7 repelling beads joined by 10 springs

Classical beads a to g move in three dimensions. Each of the springs ab, bc, bd, be, cd, ce, cg, de, dg, ef has the energy r²/2, and each of the 21 pairs of beads adds 1/r², r being their distance. Springs can cross. Enclose the lowest energy E₀.

Bounds are rounded outwards (lower ones down, upper ones up), the best c down, and energies in other dimensions up. Gaps come from the printed bounds.

For any w > 0, 1/r² ≥ m(w) − wr²/2 with m = √(2w), and equality at w = 2/r⁴. Giving each pair a weight w leaves Σ m(w) plus a quadratic form in the positions, with the matrix Ω = L − L(w), where L is the springs' graph Laplacian and L(w) that of the weights. So Ω ⪰ 0 proves E₀ ≥ Σ m(w).

Equal weights. The degrees are 1, 4, 4, 4, 4, 1, 2, and det(λ − L) = λ(λ − 1)(λ − 5)(λ² − 6λ + 4)(λ² − 8λ + 14). Its lowest nonzero root, 0.7639, must cover the eigenvalue 7w of L(w), so w = 0.1091 (rounded down) and E₀ ≥ 9.80.

Paths. There are 10, 8, 3 pairs at graph distances D = 1, 2, 3. Try w = c/D⁴. By Cauchy–Schwarz a pair's r² is at most D times the sum of r² along a shortest path, so it loads each spring there by c/D³, shared equally among such paths. The loads, divided by c, are
ab ef: 1 + 3/8 + 2/27 = 1.4491
be: 1 + 2/8 + 1/27 = 1.287
bc bd ce de: 1 + (3/2)/8 + (1/2)/27 = 1.206
cg dg: 1 + 1/8 + 1/27 = 1.162
cd: 1
Loads up to 1 keep Ω ⪰ 0, so c ≈ 0.6901. The unrounded c gives m ≈ 1.1748, 0.2937, 0.1305 and E₀ ≥ 14.48. Testing Ω directly allows c = 0.7549, for 15.15.

Free weights. E is convex in the Gram matrix of the beads, so its minimum in 6 dimensions is easy to find, and its unrounded distances give the best w, here rounded down.
pairs | D | r | w | m
ab ef | 1 | 1.326 | 0.647 | 1.13754
bc bd ce de | 1 | 1.265 | 0.78 | 1.24900
be | 1 | 1.269 | 0.772 | 1.24258
cd | 1 | 1.120 | 1.27 | 1.59374
cg dg | 1 | 1.261 | 0.791 | 1.25778
ac ad cf df | 2 | 2.482 | 0.0526 | 0.32435
ae bf | 2 | 2.477 | 0.0531 | 0.32588
bg eg | 2 | 2.166 | 0.0909 | 0.42638
af | 3 | 3.450 | 0.0141 | 0.16793
ag fg | 3 | 3.309 | 0.0166 | 0.18221
Ω has the diagonal 0.164, 0.877, 0.274, 0.274, 0.877, 0.164, 0.203, and exact elimination finds only the positive pivots 0.164, 0.117, 0.160, 0.008, 0.01, 0.0004. So E₀ ≥ 15.9572. Weights of 14 digits (<0.01 s) give 15.962727, and with the best of 150 descents in 3D,
15.962727 ≤ E₀ ≤ 15.962728.

Relative to the upper bound, the gap is 39% with equal weights, 9.3% with paths, 5.1% with the best c and under 0.0001% with free weights. The relaxed optimum spans 3 dimensions (numerically), with Σx² = 6.76, 6.34, 0.627 along its principal axes. The best energies found in 1D (22.3230) and in 2D (16.3735) obey the same bound.